Which occupied and virtual blocks of T1 and T2 matter: 10 electrons in 8 orbitals of the singlet [CH]OC#C

The singlet C₃H₂O (SMILES [CH]OC#C, with its heavy atoms numbered from the left). It lies in the xy plane. Bond lengths in Å: C3–C4 1.20. We keep 10 electrons in 8 localized RHF/6-31G* orbitals, and freeze the other 18. Filled in the mean field: 1 = sp(O), 2 = pz(O), 3 = sp(C1), 4 = π(C3–C4), 5 = πz(C3–C4). Empty: 6 = pz(C1), 7 = π*(C3–C4), 8 = πz*(C3–C4).

H = Σ h_pq E_pq + ½ Σ (pq|rs)(E_pq E_rs − δ_qr E_ps), where E_pq = a_p†a_q + b_p†b_q, and a and b annihilate up and down electrons. Our bounds are for this finite model, defined by these rounded integrals, with h_pq = h_qp, (pq|rs) = (qp|rs) = (rs|pq) and all others zero. Repulsion integrals under 8 were replaced by their mean field. All energies are in millihartree.
h11 = −4549, h22 = −4309, h33 = −3046, h44 = −3177, h55 = −3166, h66 = −3130, h77 = −2905, h88 = −2929, h13 = −61, h14 = 88, h17 = −143, h25 = −111, h26 = 351, h28 = 192, h34 = 15, h37 = 18, h47 = −325, h56 = 41, h58 = −323, h68 = −78
(11|11) = 882, (11|22) = 661, (11|33) = 303, (11|44) = 256, (11|55) = 252, (11|66) = 382, (11|77) = 289, (11|88) = 294, (22|22) = 685, (22|33) = 334, (22|44) = 260, (22|55) = 262, (22|66) = 429, (22|77) = 287, (22|88) = 303, (33|33) = 660, (33|44) = 164, (33|55) = 163, (33|66) = 530, (33|77) = 172, (33|88) = 173, (44|44) = 492, (44|55) = 450, (44|66) = 194, (44|77) = 491, (44|88) = 453, (55|55) = 491, (55|66) = 194, (55|77) = 454, (55|88) = 487, (66|66) = 577, (66|77) = 205, (66|88) = 210, (77|77) = 517, (77|88) = 475, (88|88) = 513
(12|12) = 61, (16|16) = 14, (17|17) = 18, (26|26) = 80, (28|28) = 27, (36|36) = 71, (45|45) = 20, (47|47) = 136, (48|48) = 14, (57|57) = 14, (58|58) = 133, (78|78) = 20
(11|17) = 88, (11|25) = 10, (11|26) = −137, (11|28) = −87, (11|47) = 68, (11|56) = −9, (11|58) = 65, (11|68) = 42, (22|14) = −10, (22|17) = 52, (22|25) = 11, (22|26) = −116, (22|28) = −84, (22|47) = 67, (22|56) = −13, (22|58) = 69, (22|68) = 40, (33|17) = 16, (33|26) = 71, (33|28) = −27, (33|37) = 17, (33|47) = 28, (33|56) = −28, (33|58) = 27, (33|68) = 8, (44|17) = −26, (44|26) = −27, (44|28) = 29, (44|37) = −9, (44|56) = 18, (44|68) = −9, (55|17) = −22, (55|26) = −28, (55|28) = 35, (55|37) = −8, (55|56) = 21, (55|68) = −11, (66|17) = 23, (66|26) = 53, (66|28) = −40, (66|37) = 11, (66|47) = 37, (66|56) = −29, (66|58) = 36, (66|68) = 14, (77|17) = −25, (77|26) = −35, (77|28) = 28, (77|37) = −10, (77|47) = 8, (77|56) = 18, (77|68) = −8, (88|17) = −19, (88|25) = 8, (88|26) = −40, (88|28) = 31, (88|37) = −8, (88|47) = 11, (88|56) = 19, (88|58) = 13, (88|68) = −8
(12|16) = −28, (12|18) = −16, (14|47) = −16, (14|58) = −13, (16|18) = 8, (16|36) = −8, (17|26) = −16, (17|28) = −16, (23|36) = 20, (25|47) = 18, (25|58) = 22, (26|28) = 22, (26|47) = −11, (26|58) = −12, (26|68) = −13, (28|68) = −11, (45|78) = 18, (47|56) = −8, (47|58) = 107, (47|68) = 11, (48|57) = 14, (56|58) = −10, (58|68) = 13

We want the energy E of the lowest singlet to within 0.15, using only some blocks of the three-index conditions. A block takes each factor from one class of the mean field's orbitals: occupied (o), {1,2,3,4,5}; virtual (v), {6,7,8}. The variational 2-RDM (two-electron reduced density matrix) lower bound, or bootstrap, is a semidefinite program. Its unknowns are the one- and two-body moments (expectation values), and it minimizes ⟨H⟩ under conditions that the true state meets. The moments that it finds, the minimizer, need not be those of any state. They can be taken real, and averaged over spin rotations and the changes of orbitals' signs that leave H unchanged. We start with the sum rules ⟨N⟩ = 10, ⟨E_pq N⟩ = 10⟨E_pq⟩ and ⟨S²⟩ = 0, and with ⟨O†O⟩ ≥ 0 for every O that removes two electrons (the P condition), adds two (Q) or moves one (G). At each step we try further conditions, shortlist them, and from that list keep the cheapest that meets the target, or else the cheapest that gains at least half as much as the best. A new block can be a matrix of its own, or share one with other blocks, which adds the entries between them. If it joins the last matrix that we kept, we count only the rise in cost.

For orbital 1, say, α1 = a1†a1, β1 = b1†b1, α1′ = 1 − α1, n1 = E11, m1 = 2 − n1, and z1 projects on zero occupation. A configuration lists the number of electrons in each orbital. The upper bound comes from a trial state, here the lowest singlet eigenvector, at −21108.922. Its main configurations, with their weights rounded down, are 22222000 92.0%, 22211011 1.9%, 22022200 1.8%, 22202020 1.5%, 22220002 1.4%, 20222200 0.37%. Numbers are computed in floating point unless they are called proved. Proved bounds are rounded outwards. Unproved energies and gains can be off by 1 in their last digit, as we round them so that they add up. Working uses the printed numbers, an expectation value given without working uses the unrounded moments, and a 0 may be a small number rounded.

Step 1. P, Q and G give −21113.710, which leaves a gap of 4.788. We show a few of the moments, rounded, in units of 10⁻⁵. We mostly pick ones that differ a lot from the trial state's, or that a test below depends on.
moment | meaning | trial state | minimizer
m2n8 | holes in pz(O) times electrons in πz*(C3–C4) | 336 | 2608
m5n6 | holes in πz(C3–C4) times electrons in pz(C1) | 442 | 2605
m5n8 | holes in πz(C3–C4) times electrons in πz*(C3–C4) | 8745 | 9896
n6n7 | electrons in pz(C1) times electrons in π*(C3–C4) | 394 | 1941
n6n8 | electrons in pz(C1) times electrons in πz*(C3–C4) | 425 | 2658
E62² | a pair from pz(O) to pz(C1) | −12514 | −14743
E74E85 | electrons from π(C3–C4) to π*(C3–C4) and from πz(C3–C4) to πz*(C3–C4) | −27105 | −29040
Against the trial state, the minimizer changes the terms of H that move no electrons by +9.38. Among the others, it saves most on moving two electrons from π(C3–C4) and πz(C3–C4) to π*(C3–C4) and πz*(C3–C4) (−3.87), then a pair from pz(O) to pz(C1) (−1.78), then a pair from πz(C3–C4) to πz*(C3–C4) (−1.77).
With K = n6 + n7 + n8 electrons excited, ⟨K(K − 1)⟩/⟨K⟩ would be 1 for double excitations alone. It is 1.13 in the trial state and 1.58 in the minimizer, whose excitations come in larger bunches.

To find the numbered tests, we scan thousands of simple three-index inequalities at the minimizer, and pick a few that it breaks, favouring short ones with a large estimated gain.

Erdahl's T2 condition is ⟨O†O + OO†⟩ ≥ 0 for any sum O of products of a creator followed by two annihilators. The three-body terms cancel.
(1) This tests the amplitude for moving two electrons from π(C3–C4) and π*(C3–C4) to πz(C3–C4) and πz*(C3–C4) with the T2 operators u = b6†a4a7, v = b6†a5a8 and w = b8†a2a8, writing (u,v) for ⟨u†v + vu†⟩.
(u,u) = ⟨α4β6′α7 + α4′β6α7′⟩ = ⟨α7 + α4′β6 − α4′α7 − β6α7⟩ = 3029 + 271 − 2911 − 441 = −52, which is already impossible
(v,v) = ⟨α5β6′α8 + α5′β6α8′⟩ = ⟨α8 + α5′β6 − α5′α8 − β6α8⟩ = 3126 + 571 − 2935 − 700 = 62
(w,w) = ⟨α2α8β8′ + α2′α8′β8⟩ = ⟨α8 − α2′α8 + α2′β8 − α8β8⟩ = 3126 − 663 + 641 − 2024 = 1080
(u,v) = ⟨a5†a8†a7a4⟩ = −103
(u,w) = 0
(v,w) = ⟨−a5†b8†b6a2⟩ = −259
For O = 6u + 5v + w, (O,O) = 36(−52) + 25(62) + 1080 + 60(−103) + 12(0) + 10(−259) = −8012, which is impossible. The trial state gives 4109.

T1 is like T2, but for products of three annihilators.
(2) This tests the amplitude for moving two electrons from π(C3–C4) and π*(C3–C4) to πz(C3–C4) and πz*(C3–C4) with the T1 operators u = b2a4a7 and v = b2a5a8.
(u,u) = ⟨β2α4α7 + β2′α4′α7′⟩ = ⟨α7 + β2′α4′ − β2′α7 − α4′α7⟩ = 3029 + 287 − 298 − 2911 = 107
(v,v) = ⟨β2α5α8 + β2′α5′α8′⟩ = ⟨α8 + β2′α5′ − β2′α8 − α5′α8⟩ = 3126 + 433 − 641 − 2935 = −17, which is already impossible
(u,v) = ⟨a5†a8†a7a4⟩ = −103
For O = u + v, (O,O) = 107 + (−17) + 2(−103) = −116, which is impossible. The trial state gives 84.

A condition's cost is its number of Lagrange multipliers: one for an equation or inequality, and r(r + 1)/2 for each spin block with r rows, which makes 6304 for P, Q and G. Its least eigenvalue is that of its matrix at the current minimizer, in the moments' units, with a row for each distinct product of operators. Its gain is the rise in the bound when we add it and solve again.
condition | cost | least eigenvalue | gain
T1 on ooo | 875 | 92337 | 0.000
T1 on oov | 3315 | −289 | 0.396
T1 on ovv | 1155 | −326 | 0.313
T1 on vvv | 37 | 92280 | 0.000
T2 on o†oo | 9150 | −210 | 0.027
T2 on o†ov | 14175 | −334 | 0.693
T2 on o†vv | 1155 | 91769 | 0.000
T2 on v†oo | 3315 | 91893 | 0.000
T2 on v†ov | 5130 | −380 | 0.493
T2 on v†vv | 423 | 39 | 0.000
We keep T1 on oov, and the gap falls to 4.392.

Step 2. The unit is now 10⁻⁴.
moment | meaning | trial state | minimizer
m2n8 | holes in pz(O) times electrons in πz*(C3–C4) | 34 | 226
m5n6 | holes in πz(C3–C4) times electrons in pz(C1) | 44 | 247
n6n8 | electrons in pz(C1) times electrons in πz*(C3–C4) | 43 | 263
E74E85 | electrons from π(C3–C4) to π*(C3–C4) and from πz(C3–C4) to πz*(C3–C4) | −2711 | −2909
E85E47 | electrons from πz(C3–C4) to πz*(C3–C4) and from π*(C3–C4) to π(C3–C4) | 675 | 758
⟨K(K − 1)⟩/⟨K⟩ is 1.49, against 1.13 in the trial state.

(3) This tests the amplitude for moving a pair from pz(O) to sp(C1) with the T2 operators u = a3†a2a8, v = b2†b3a8 and w = b2†a2b3.
(u,u) = ⟨α2α3′α8 + α2′α3α8′⟩ = ⟨α2′ − α2′α3′ − α2′α8 + α3′α8⟩ = 79 − 11 − 57 + 9 = 20
(v,v) = ⟨β2′β3α8 + β2β3′α8′⟩ = ⟨β3′ − β2′β3′ + β2′α8 − β3′α8⟩ = 212 − 11 + 56 − 8 = 249
(w,w) = ⟨α2β2′β3 + α2′β2β3′⟩ = ⟨β2′ − α2′β2′ + α2′β3′ − β2′β3′⟩ = 79 − 70 + 11 − 11 = 9
(u,v) = ⟨a3†b3†b2a2⟩ = 103
(u,w) = ⟨a8†b2†b3a3⟩ = −2
(v,w) = ⟨−a8†a2β2′ + a8†a2β3′⟩ = −(−3) + 7 = 10
For O = 4u − 2v + w, (O,O) = 16(20) + 4(249) + 9 − 16(103) + 8(−2) − 4(10) = −379, which is impossible. The trial state gives 296.

(4) This tests the amplitude for moving two electrons from πz(C3–C4) and π*(C3–C4) to π(C3–C4) and πz*(C3–C4) with the T1 operators u = b4a7a8 and v = a5a7b7.
(u,u) = ⟨β4α7α8 + β4′α7′α8′⟩ = ⟨β4′ − β4′α7 − β4′α8 + α7α8⟩ = 295 − 192 − 90 + 39 = 52
(v,v) = ⟨α5α7β7 + α5′α7′β7′⟩ = ⟨α5′ − α5′α7 − α5′β7 + α7β7⟩ = 303 − 51 − 89 + 185 = 348
(u,v) = ⟨−a8†b4†b7a5⟩ = −148
For O = 7u + 3v, (O,O) = 49(52) + 9(348) + 42(−148) = −536, which is impossible. The trial state gives 152.

From here on we list a block on its own only if its least eigenvalue is negative, and among the six lowest for single blocks. We try only a few shared matrices: up to five that add a block to the last matrix that we kept and, from step 3, up to two that pair new blocks of the other type, T1 or T2. Where there are more to choose from, we compare their least eigenvalues, and favour low ones. We solve with 12 conditions, and list 7.
condition | cost | least eigenvalue | gain
T1 on ovv | 1155 | −22 | 0.213
T2 on o†oo | 9150 | −15 | 0.029
T2 on o†ov | 14175 | −24 | 0.482
T2 on v†ov | 5130 | −9.9 | 0.135
T1 on oov and ooo in one matrix | 4175 | −1.8 | 0.036
T1 on oov and ovv in one matrix | 4980 | −29 | 0.630
T1 on oov and vvv in one matrix | 667 | −3.0 | 0.022
We keep T1 on oov and ovv in one matrix, and the gap falls to 3.762.

Step 3.
moment | meaning | trial state | minimizer
z2 | pz(O) empty | 48 | 63
m5n6 | holes in πz(C3–C4) times electrons in pz(C1) | 44 | 234
n6n8 | electrons in pz(C1) times electrons in πz*(C3–C4) | 43 | 234
E86m2 | an electron from pz(C1) to πz*(C3–C4), times holes in pz(O) | 56 | 25
E74E85 | electrons from π(C3–C4) to π*(C3–C4) and from πz(C3–C4) to πz*(C3–C4) | −2711 | −2908
⟨K(K − 1)⟩/⟨K⟩ is 1.51, against 1.13 in the trial state.

(5) This tests the amplitude for moving an electron from pz(C1) to πz*(C3–C4) with the T2 operators u = b2†a2a6, v = b2†a2a8 and w = b6†a2a8.
(u,u) = ⟨α2β2′α6 + α2′β2α6′⟩ = ⟨α2′ − α2′β2′ − α2′α6 + β2′α6⟩ = 72 − 63 − 68 + 59 = 0
(v,v) = ⟨α2β2′α8 + α2′β2α8′⟩ = ⟨α2′ − α2′β2′ − α2′α8 + β2′α8⟩ = 72 − 63 − 47 + 48 = 10
(w,w) = ⟨α2β6′α8 + α2′β6α8′⟩ = ⟨α8 + α2′β6 − α2′α8 − β6α8⟩ = 306 + 59 − 47 − 63 = 255
(u,v) = ⟨−a8†a6α2′ + a8†a6β2′⟩ = −8 + 4 = −4
(u,w) = ⟨−a6†b6†b2a8⟩ = −10
(v,w) = ⟨b6†b2α2′ − b6†b2α8⟩ = −15 − 10 = −25
For O = 11u + 5v + w, (O,O) = 121(0) + 25(10) + 255 + 110(−4) + 22(−10) + 10(−25) = −405, which is impossible. The trial state gives 387.

We solve with 12 conditions, and list 7.
condition | cost | least eigenvalue | gain
T2 on o†oo | 9150 | −14 | 0.012
T2 on o†ov | 14175 | −16 | 0.186
T2 on v†ov | 5130 | −5.8 | 0.013
T1 on oov, ovv and ooo in one matrix | 6125 | −34 | 0.845
T1 on oov, ovv and vvv in one matrix | 1042 | −3.4 | 0.076
T2 on o†ov and v†oo in one matrix | 30990 | −37 | 0.971
T2 on o†oo and o†ov in one matrix | 45825 | −20 | 0.336
We keep T1 on oov, ovv and ooo in one matrix, and the gap falls to 2.917.

Step 4.
moment | meaning | trial state | minimizer
m5n6 | holes in πz(C3–C4) times electrons in pz(C1) | 44 | 191
n6n7 | electrons in pz(C1) times electrons in π*(C3–C4) | 39 | 178
n6n8 | electrons in pz(C1) times electrons in πz*(C3–C4) | 43 | 176
E74² | a pair from π(C3–C4) to π*(C3–C4) | −2510 | −2576
E74E85 | electrons from π(C3–C4) to π*(C3–C4) and from πz(C3–C4) to πz*(C3–C4) | −2711 | −2919
Against the trial state, the minimizer changes the terms of H that move no electrons by +5.66. Among the others, it saves most on moving two electrons from π(C3–C4) and πz(C3–C4) to π*(C3–C4) and πz*(C3–C4) (−4.25).
⟨K(K − 1)⟩/⟨K⟩ is 1.43, against 1.13 in the trial state.

We solve with 10 conditions, and list 6.
condition | cost | least eigenvalue | gain
T2 on o†oo | 9150 | −2.8 | 0.001
T2 on o†ov | 14175 | −6.6 | 0.056
T2 on v†ov | 5130 | −2.8 | 0.004
T1 on oov, ovv, ooo and vvv in one matrix | 1372 | −2.6 | 0.067
T2 on o†ov and v†oo in one matrix | 30990 | −21 | 0.700
T2 on o†oo and o†ov in one matrix | 45825 | −9.3 | 0.103
We keep T2 on o†ov and v†oo in one matrix, and the gap falls to 2.217.

Step 5.
moment | meaning | trial state | minimizer
m5 | holes in πz(C3–C4) | 555 | 589
n6 | electrons in pz(C1) | 519 | 583
m5n6 | holes in πz(C3–C4) times electrons in pz(C1) | 44 | 86
E85² | a pair from πz(C3–C4) to πz*(C3–C4) | −2480 | −2541
E74E85 | electrons from π(C3–C4) to π*(C3–C4) and from πz(C3–C4) to πz*(C3–C4) | −2711 | −2825

We solve with 9 conditions, and list 5.
condition | cost | least eigenvalue | gain
T2 on v†ov | 5130 | −4.7 | 0.007
T2 on o†ov, v†oo and o†oo in one matrix | 42525 | −5.2 | 0.292
T2 on o†ov, v†oo and o†vv in one matrix | 12855 | −4.0 | 0.118
T2 on o†ov, v†oo and v†ov in one matrix | 30105 | −6.7 | 0.203
T2 on o†ov, v†oo and v†vv in one matrix | 7443 | −8.7 | 0.467
We keep T2 on o†ov, v†oo and v†vv in one matrix, and the gap falls to 1.750.

Step 6.
moment | meaning | trial state | minimizer
n6 | electrons in pz(C1) | 519 | 555
n8 | electrons in πz*(C3–C4) | 562 | 594
n6n8 | electrons in pz(C1) times electrons in πz*(C3–C4) | 43 | 82
E85² | a pair from πz(C3–C4) to πz*(C3–C4) | −2480 | −2530
E74E85 | electrons from π(C3–C4) to π*(C3–C4) and from πz(C3–C4) to πz*(C3–C4) | −2711 | −2793

We solve with 7 conditions, and list 3.
condition | cost | least eigenvalue | gain
T2 on o†ov, v†oo, v†vv and o†oo in one matrix | 46350 | −5.3 | 0.489
T2 on o†ov, v†oo, v†vv and o†vv in one matrix | 14205 | −4.2 | 0.191
T2 on o†ov, v†oo, v†vv and v†ov in one matrix | 32940 | −9.0 | 0.306
We keep T2 on o†ov, v†oo, v†vv and v†ov in one matrix, and the gap falls to 1.444.

Step 7.
moment | meaning | trial state | minimizer
m5 | holes in πz(C3–C4) | 555 | 583
n6 | electrons in pz(C1) | 519 | 548
n8 | electrons in πz*(C3–C4) | 562 | 589
E85² | a pair from πz(C3–C4) to πz*(C3–C4) | −2480 | −2524
E74E85 | electrons from π(C3–C4) to π*(C3–C4) and from πz(C3–C4) to πz*(C3–C4) | −2711 | −2779
Against the trial state, the minimizer changes the terms of H that move no electrons by +3.23. Among the others, it saves most on moving two electrons from π(C3–C4) and πz(C3–C4) to π*(C3–C4) and πz*(C3–C4) (−1.47), then a pair from πz(C3–C4) to πz*(C3–C4) (−0.59).

We solve with 5 conditions, and list 2.
condition | cost | least eigenvalue | gain
T2 on o†ov, v†oo, v†vv, v†ov and o†oo in one matrix | 59850 | −6.9 | 0.651
T2 on o†ov, v†oo, v†vv, v†ov and o†vv in one matrix | 18930 | −5.6 | 0.311
We keep T2 on o†ov, v†oo, v†vv, v†ov and o†oo in one matrix, and the gap falls to 0.793.

We stop here, at our limit of seven steps.

T2′ extends T2 by letting each of its two squares add its own single annihilators, on any of the same orbitals, to O.
These seven additions cost 145643, and fall short of the target. Leaving out each matrix in turn would lose 0.006 and 2.124. For comparison, P, Q and G would leave 2.850 with all of T1 at a cost of 15792, or 0.631 with all of T2′ at a cost of 164856.

For the conditions that we kept, the Lagrange multipliers write H as a constant plus terms with nonnegative expectation values (a sum-of-squares certificate, too long to print). Rounding them and the trial state, checking in exact arithmetic and rounding the result outwards proves −21109.715 ≤ E ≤ −21108.921.
Evaluating the certificate in the trial state shows where the remaining gap is, rounded so as to add up: 0.019 in Q, 0.229 in G, 0.003 in T1 on oov, ovv and ooo in one matrix and 0.542 in T2 on o†ov, v†oo, v†vv, v†ov and o†oo in one matrix. The other condition has under 0.001.